Interstitial ordering on the triangular lattice, with V₁, V₂, W₁ and W₂

The infinite triangular lattice consists of the integer points (x, y), with metric R² = x² + xy + y². Each site has an occupation n = 0 or 1, and H = Σ V nᵢnⱼ + Σ W nᵢnⱼnₖ, counting each pair once, with couplings labelled by symmetry class. The particles model guest atoms in one gallery of a layered host, ignoring any lower symmetry of the host. W₁ acts on every image of the equilateral triangle (0,0), (1,0), (0,1) (2 per site). W₂ acts on every image of the triangle (0,0), (1,0), (1,1) (6 per site).

class | R² | example | pairs per site
1 | 1 | (0,0) to (1,0) | 3
2 | 3 | (0,0) to (1,1) | 3

Bound the least energy per site E₀ at each filling θ from 0 to 1, for (V₁, V₂, W₁, W₂) = (6, −5, 1, 2), (6, 3, 2, −1), (20, 13, −3, −1), (8, 1, 1, 2), (12, 2, 4, 1), (−3, 1, 1, 1), (5, −1, −1, 1), (12, 6, −2, 3), (6, 1, 1, −1) and (20, 4, −3, −3).

With spatial averages θ = ⟨n⟩, P = ⟨nᵢnⱼ⟩ and T = ⟨nᵢnⱼnₖ⟩, the energy per site is E = 3V₁P₁ + 3V₂P₂ + 2W₁T₁ + 6W₂T₂. An inequality that holds in every state of a small cluster can be averaged over all the cluster's symmetry images. That makes it a linear constraint on these moments in any configuration, periodic or not. Below, a, b, c, … are the values on a cluster's sites, in order, and brackets give the classes of their pairs. Coexisting domains of two structures attain the chord between their points (θ, E). Kanamori's method proves a chord to be E₀ by writing E minus the chord as a sum of nonnegative terms.

For (6, −5, 1, 2), E = 18P₁ − 15P₂ + 2T₁ + 12T₂. A search of periodic cells suggests these structures, with moments (θ, P₁, P₂, T₁, T₂):
I: the empty lattice; (0, 0, 0, 0, 0); E = 0
II: particles only where x − y ≡ 0 mod 3 (3-site √3×√3 cell); (1/3, 0, 1/3, 0, 0); E = −5
III: vacancies only where x − y ≡ 0 mod 3 (3-site √3×√3 cell); (2/3, 1/3, 2/3, 0, 1/3); E = 0
IV: the full lattice; (1, 1, 1, 1, 1); E = 17

On the pair a (0,0), b (1,1) [in class 2], L₁ = ⟨b(1−a)⟩ = θ − P₂ ≥ 0.
Chord I–II is exact, as E + 15θ = 15L₁ + 18P₁ + 2T₁ + 12T₂ ≥ 0.
On the equilateral triangle a (0,0), b (1,0), c (0,1) [all pairs in class 1], the integer N = a+b+c has ⟨N⟩ = 3θ and ⟨N²⟩ = 3θ + 6P₁, so (N−1)(N−2) ≥ 0 gives L₂ = 1 − 3θ + 3P₁ ≥ 0.
On (0,0), (1,0), (1,1) [ab, bc in class 1; ac in 2; abc in T₂], ⟨a(1−b)(1−c) + c(1−a)(1−b)⟩ = 2θ − 2P₁ − 2P₂ + 2T₂, so L₃ = θ − P₁ − P₂ + T₂ ≥ 0.
Chord II–III is exact, as E − (15θ − 10) = 3L₁ + 10L₂ + 12L₃ + 2T₁ ≥ 0.
On (0,0), (1,0) [in class 1], L₄ = ⟨(1−a)(1−b)⟩ = 1 − 2θ + P₁ ≥ 0.
On (0,0), (1,0), (0,1) [all pairs in class 1; abc in T₁], ⟨a(1−b)(1−c) + b(1−a)(1−c) + c(1−a)(1−b)⟩ = 3θ − 6P₁ + 3T₁, so L₅ = θ − 2P₁ + T₁ ≥ 0.
Chord III–IV is exact, as E − (51θ − 34) = 3L₁ + 12L₃ + 34L₄ + 2L₅ ≥ 0.

So at chemical potential μ the ground state has θ = 1/3 for −15 < μ < 15 and θ = 2/3 for 15 < μ < 51. A linear program at fixed θ also bounds E₀, starting from the range that the one-site moment leaves each term alone (Fréchet's inequalities). The table gives its bound at the θ of II and III as larger clusters are admitted, and the worst gap there, relative to the 158/27 by which II beats a random arrangement with the same θ, which has E = 23/27.

θ | 1/3 | 2/3 | gap
each term alone (Fréchet) | −5 | −4 | 68%
plus L on ≤ 3 sites | −5 | 0 | 0

For (6, 3, 2, −1), E = 18P₁ + 9P₂ + 4T₁ − 6T₂. The candidates are:
I: θ = 0, E = 0
V: particles only at (0,0), with periods (2,0), (0,2) (4-site 2×2 cell); (1/4, 0, 0, 0, 0); E = 0
VI: particles only where y ≡ 0 mod 2 (2-site cell); (1/2, 1/6, 1/6, 0, 0); E = 9/2
III: θ = 2/3, E = 10
VII: vacancies only at (0,0), with periods (2,0), (0,2) (4-site 2×2 cell); (3/4, 1/2, 1/2, 1/4, 1/4); E = 13
IV: θ = 1, E = 25

On (0,0), (1,0), (1,1) [ac in class 2; abc in T₂], L₆ = ⟨ac(1−b)⟩ = P₂ − T₂ ≥ 0.
Chord I–V is exact, as E = 6L₆ + 18P₁ + 3P₂ + 4T₁ ≥ 0.
On the rhombus a (0,0), b (1,0), c (0,1), d (1,1) [ab, ac, bc, bd, cd in 1; ad in 2], N = a+b+c+d has ⟨N⟩ = 4θ and ⟨N²⟩ = 4θ + 10P₁ + 2P₂, so (N−1)(N−2) ≥ 0 gives L₇ = 1 − 4θ + 5P₁ + P₂ ≥ 0.
On the centred triangle a (1,−1), b (−1,0), c (0,0), d (0,1) [ac, bc, cd in 1; ab, ad, bd in 2; abc, acd, bcd in T₂], L₈ = ⟨abd(1−c) + (1−a)(1−b)(1−c)(1−d)⟩ = 1 − 4θ + 3P₁ + 3P₂ − 3T₂ ≥ 0.
Chord V–VI is exact, as E − (18θ − 9/2) = (9/4)L₇ + (9/4)L₈ + 4T₁ + (3/4)T₂ ≥ 0.
On the sites of L₃, L₉ = ⟨(1−a)(1−b)(1−c)⟩ = 1 − 3θ + 2P₁ + P₂ − T₂ ≥ 0.
On the rhombus a (0,0), b (1,0), c (0,1), d (1,1) [ab, ac, bd, cd in 1; ad in 2; abc, bcd in T₁; abd, acd in T₂], ⟨2abcd + a(1−b)(1−c)(1−d) + d(1−a)(1−b)(1−c)⟩ = 2θ − 4P₁ − 2P₂ + 2T₁ + 4T₂, so L₁₀ = θ − 2P₁ − P₂ + T₁ + 2T₂ ≥ 0.
Chord VI–III is exact, as E − (33θ − 12) = 12L₉ + 3L₁₀ + T₁ ≥ 0.
Chord III–VII is exact, as E − (36θ − 14) = 2L₄ + L₅ + 12L₉ + 3L₁₀ ≥ 0.
On the sites of L₁, L₁₁ = ⟨(1−a)(1−b)⟩ = 1 − 2θ + P₂ ≥ 0.
Chord VII–IV is exact, as E − (48θ − 23) = 14L₄ + 4L₅ + 6L₉ + 3L₁₁ ≥ 0.
So θ = 1/4 for 0 < μ < 18, θ = 1/2 for 18 < μ < 33, θ = 2/3 for 33 < μ < 36 and θ = 3/4 for 36 < μ < 48.

For (20, 13, −3, −1), E = 60P₁ + 39P₂ − 6T₁ − 6T₂. The candidates are:
I: θ = 0, E = 0
V: θ = 1/4, E = 0
VI: θ = 1/2, E = 33/2
VIII: vacancies only where y ≡ 0 mod 3 (3-site cell); (2/3, 4/9, 1/3, 1/3, 2/9); E = 109/3
VII: θ = 3/4, E = 93/2
IV: θ = 1, E = 87

On the sites of L₅, ⟨ab(1−c) + ac(1−b) + bc(1−a)⟩ = 3P₁ − 3T₁, so L₁₂ = P₁ − T₁ ≥ 0.
Chord I–V is exact, as E = 6L₆ + 6L₁₂ + 54P₁ + 33P₂ ≥ 0.
On the rhombus a (0,0), b (1,0), c (0,1), d (1,1) [ab, ac, bc, bd, cd in 1; ad in 2; abc, bcd in T₁; abd, acd in T₂], ⟨abd(1−c) + acd(1−b) + 2(1−a)(1−b)(1−c)(1−d)⟩ = 2 − 8θ + 10P₁ + 2P₂ − 4T₁ − 2T₂, so L₁₃ = 1 − 4θ + 5P₁ + P₂ − 2T₁ − T₂ ≥ 0.
Chord V–VI is exact, as E − (66θ − 33/2) = (9/4)L₇ + (45/4)L₈ + 3L₁₃ + (123/4)T₂ ≥ 0.
On the sites of L₅, L₁₄ = ⟨(1−a)(1−b)(1−c)⟩ = 1 − 3θ + 3P₁ − T₁ ≥ 0.
On the centred triangle a (1,−1), b (−1,0), c (0,0), d (0,1) [ac, bc, cd in 1; ab, ad, bd in 2], N = a+b+c+d has ⟨N⟩ = 4θ and ⟨N²⟩ = 4θ + 6P₁ + 6P₂, so (N−2)(N−3) ≥ 0 gives L₁₅ = 3 − 8θ + 3P₁ + 3P₂ ≥ 0.
Chord VI–VIII is exact, as E − (119θ − 43) = L₈ + 3L₉ + 6L₁₄ + 11L₁₅ ≥ 0.
Chord VIII–VII is exact, as E − (122θ − 45) = 6L₉ + 3L₁₁ + 6L₁₄ + 10L₁₅ ≥ 0.
Chord VII–IV is exact, as E − (162θ − 75) = 30L₄ + 6L₉ + 33L₁₁ + 6L₁₄ ≥ 0.
So θ = 1/4 for 0 < μ < 66, θ = 1/2 for 66 < μ < 119, θ = 2/3 for 119 < μ < 122 and θ = 3/4 for 122 < μ < 162.

For (8, 1, 1, 2), E = 24P₁ + 3P₂ + 2T₁ + 12T₂. The candidates are:
I: θ = 0, E = 0
V: θ = 1/4, E = 0
II: θ = 1/3, E = 1
VI: θ = 1/2, E = 9/2
VII: θ = 3/4, E = 17
IV: θ = 1, E = 41

Chord I–V is exact, as E = 24P₁ + 3P₂ + 2T₁ + 12T₂ ≥ 0.
Chord V–II is exact, as E − (12θ − 3) = 3L₇ + 9P₁ + 2T₁ + 12T₂ ≥ 0.
Chord II–VI is exact, as E − (21θ − 6) = 3L₂ + 3L₇ + 2T₁ + 12T₂ ≥ 0.
Chord VI–VII is exact, as E − (50θ − 41/2) = (15/2)L₉ + (39/4)L₁₀ + (31/4)L₁₄ + (7/4)L₁₅ ≥ 0.
Chord VII–IV is exact, as E − (96θ − 55) = 12L₃ + 40L₄ + 2L₅ + 15L₁₁ ≥ 0.
So θ = 1/4 for 0 < μ < 12, θ = 1/3 for 12 < μ < 21, θ = 1/2 for 21 < μ < 50 and θ = 3/4 for 50 < μ < 96.

For (12, 2, 4, 1), E = 36P₁ + 6P₂ + 8T₁ + 6T₂. The candidates are:
I: θ = 0, E = 0
V: θ = 1/4, E = 0
II: θ = 1/3, E = 2
VI: θ = 1/2, E = 7
III: θ = 2/3, E = 18
VII: θ = 3/4, E = 49/2
IV: θ = 1, E = 56

Chord I–V is exact, as E = 36P₁ + 6P₂ + 8T₁ + 6T₂ ≥ 0.
Chord V–II is exact, as E − (24θ − 6) = 6L₇ + 6P₁ + 8T₁ + 6T₂ ≥ 0.
Chord II–VI is exact, as E − (30θ − 8) = 2L₂ + 6L₇ + 8T₁ + 6T₂ ≥ 0.
Chord VI–III is exact, as E − (66θ − 26) = 4L₂ + 18L₉ + 12L₁₀ + 4L₁₄ ≥ 0.
Chord III–VII is exact, as E − (78θ − 34) = 12L₄ + 18L₉ + 12L₁₀ + 4L₁₄ ≥ 0.
Chord VII–IV is exact, as E − (126θ − 70) = 6L₃ + 58L₄ + 8L₅ + 12L₁₁ ≥ 0.
So θ = 1/4 for 0 < μ < 24, θ = 1/3 for 24 < μ < 30, θ = 1/2 for 30 < μ < 66, θ = 2/3 for 66 < μ < 78 and θ = 3/4 for 78 < μ < 126.

For (−3, 1, 1, 1), E = −9P₁ + 3P₂ + 2T₁ + 6T₂. The candidates are:
I: θ = 0, E = 0
IX: particles only where y ≡ 0 mod 3 (3-site cell); (1/3, 1/9, 0, 0, 0); E = −1
X: vacancies only where 5x − y ≡ 0, 1, 3, 4, 6, 13 mod 15 (15-site cell); (3/5, 1/3, 4/15, 2/15, 2/15); E = −17/15
XI: vacancies only at (0,0), (2,0), (0,2), with periods (3,0), (0,3) (9-site 3×3 cell); (2/3, 4/9, 1/3, 5/18, 2/9); E = −10/9
VII: θ = 3/4, E = −1
IV: θ = 1, E = 2

On the centred triangle a (1,−1), b (−1,0), c (0,0), d (0,1) [ac, bc, cd in class 1; abc, acd, bcd in T₂], L₁₆ = ⟨abcd + c(1−a)(1−b)(1−d)⟩ = θ − 3P₁ + 3T₂ ≥ 0.
Chord I–IX is exact, as E + 3θ = 3L₆ + 3L₁₆ + 2T₁ ≥ 0.
On the rhombus a (0,0), b (1,0), c (0,1), d (1,1) [ab, ac, bc, bd, cd in class 1; abc, bcd in T₁; abd, acd in T₂], ⟨2abcd + b(1−a)(1−c)(1−d) + c(1−a)(1−b)(1−d)⟩ = 2θ − 6P₁ + 4T₁ + 2T₂, so L₁₇ = θ − 3P₁ + 2T₁ + T₂ ≥ 0.
On the sites of L₁₃, ⟨2ad(1−b)(1−c) + b(1−a)(1−c)(1−d) + c(1−a)(1−b)(1−d)⟩ = 2θ − 6P₁ + 2P₂ + 4T₁ − 2T₂, so L₁₈ = θ − 3P₁ + P₂ + 2T₁ − T₂ ≥ 0.
Chord IX–X is exact, as E − (−(1/2)θ − 5/6) = (5/6)L₈ + (17/6)L₁₆ + (1/2)L₁₇ + (1/2)L₁₈ ≥ 0.
Chord X–XI is exact, as E − ((1/3)θ − 4/3) = (1/3)L₈ + (1/3)L₁₅ + (8/3)L₁₆ + L₁₈ ≥ 0.
Chord XI–VII is exact, as E − ((4/3)θ − 2) = L₁₁ + (1/3)L₁₅ + (7/3)L₁₆ + L₁₈ ≥ 0.
Chord VII–IV is exact, as E − (12θ − 10) = 6L₃ + L₄ + 2L₅ + 9L₁₁ ≥ 0.
So θ = 1/3 for −3 < μ < −1/2, θ = 3/5 for −1/2 < μ < 1/3, θ = 2/3 for 1/3 < μ < 4/3 and θ = 3/4 for 4/3 < μ < 12.

For (5, −1, −1, 1), E = 15P₁ − 3P₂ − 2T₁ + 6T₂. The candidates are:
I: θ = 0, E = 0
II: θ = 1/3, E = −1
III: θ = 2/3, E = 5
VII: θ = 3/4, E = 7
IV: θ = 1, E = 16

Chord I–II is exact, as E + 3θ = 3L₁ + 2L₁₂ + 13P₁ + 6T₂ ≥ 0.
Chord II–III is exact, as E − (18θ − 7) = 2L₂ + 3L₁₀ + 5L₁₄ ≥ 0.
Chord III–VII is exact, as E − (24θ − 11) = 6L₄ + 3L₁₀ + 5L₁₄ ≥ 0.
Chord VII–IV is exact, as E − (36θ − 20) = 6L₃ + 15L₄ + 3L₁₁ + 2L₁₄ ≥ 0.
So θ = 1/3 for −3 < μ < 18, θ = 2/3 for 18 < μ < 24 and θ = 3/4 for 24 < μ < 36.

For (12, 6, −2, 3), E = 36P₁ + 18P₂ − 4T₁ + 18T₂. The candidates are:
I: θ = 0, E = 0
V: θ = 1/4, E = 0
VI: θ = 1/2, E = 9
VII: θ = 3/4, E = 61/2
IV: θ = 1, E = 68

Chord I–V is exact, as E = 4L₁₂ + 32P₁ + 18P₂ + 18T₂ ≥ 0.
Chord V–VI is exact, as E − (36θ − 9) = (5/2)L₇ + (9/2)L₈ + 2L₁₃ + (67/2)T₂ ≥ 0.
Chord VI–VII is exact, as E − (86θ − 34) = 6L₁₀ + 10L₁₄ + 8L₁₅ + 2L₁₆ ≥ 0.
Chord VII–IV is exact, as E − (150θ − 82) = 18L₃ + 42L₄ + 36L₁₁ + 4L₁₄ ≥ 0.
So θ = 1/4 for 0 < μ < 36, θ = 1/2 for 36 < μ < 86 and θ = 3/4 for 86 < μ < 150.

For (6, 1, 1, −1), E = 18P₁ + 3P₂ + 2T₁ − 6T₂. The candidates are:
I: θ = 0, E = 0
V: θ = 1/4, E = 0
II: θ = 1/3, E = 1
III: θ = 2/3, E = 6
IV: θ = 1, E = 17

On (0,0), (1,0), (1,1) [ab, bc in class 1; abc in T₂], ⟨ab(1−c) + bc(1−a)⟩ = 2P₁ − 2T₂, so L₁₉ = P₁ − T₂ ≥ 0.
Chord I–V is exact, as E = 3L₆ + 3L₁₉ + 15P₁ + 2T₁ ≥ 0.
Chord V–II is exact, as E − (12θ − 3) = 3L₁₃ + 3L₁₉ + 8T₁ ≥ 0.
On the sites of L₁₃, ⟨abc(1−d) + bcd(1−a) + 2(1−a)(1−b)(1−c)(1−d)⟩ = 2 − 8θ + 10P₁ + 2P₂ − 2T₁ − 4T₂, so L₂₀ = 1 − 4θ + 5P₁ + P₂ − T₁ − 2T₂ ≥ 0.
Chord II–III is exact, as E − (15θ − 4) = L₂ + 3L₂₀ + 5T₁ ≥ 0.
Chord III–IV is exact, as E − (33θ − 16) = 14L₄ + 2L₉ + L₁₈ + 3L₁₉ ≥ 0.
So θ = 1/4 for 0 < μ < 12, θ = 1/3 for 12 < μ < 15 and θ = 2/3 for 15 < μ < 33.

For (20, 4, −3, −3), E = 60P₁ + 12P₂ − 6T₁ − 18T₂. The candidates are:
I: θ = 0, E = 0
V: θ = 1/4, E = 0
VI: θ = 1/2, E = 12
III: θ = 2/3, E = 22
IV: θ = 1, E = 48

Chord I–V is exact, as E = 12L₆ + 6L₁₂ + 6L₁₉ + 48P₁ ≥ 0.
Chord V–VI is exact, as E − (48θ − 12) = 6L₁₃ + 6L₂₀ + 12T₁ ≥ 0.
Chord VI–III is exact, as E − (60θ − 18) = 6L₂ + 6L₉ + 6L₂₀ ≥ 0.
Chord III–IV is exact, as E − (78θ − 30) = 12L₄ + 12L₉ + 6L₁₄ + 6L₁₉ ≥ 0.
So θ = 1/4 for 0 < μ < 48, θ = 1/2 for 48 < μ < 60 and θ = 2/3 for 60 < μ < 78.

The searches whose results were kept took 0.6 s.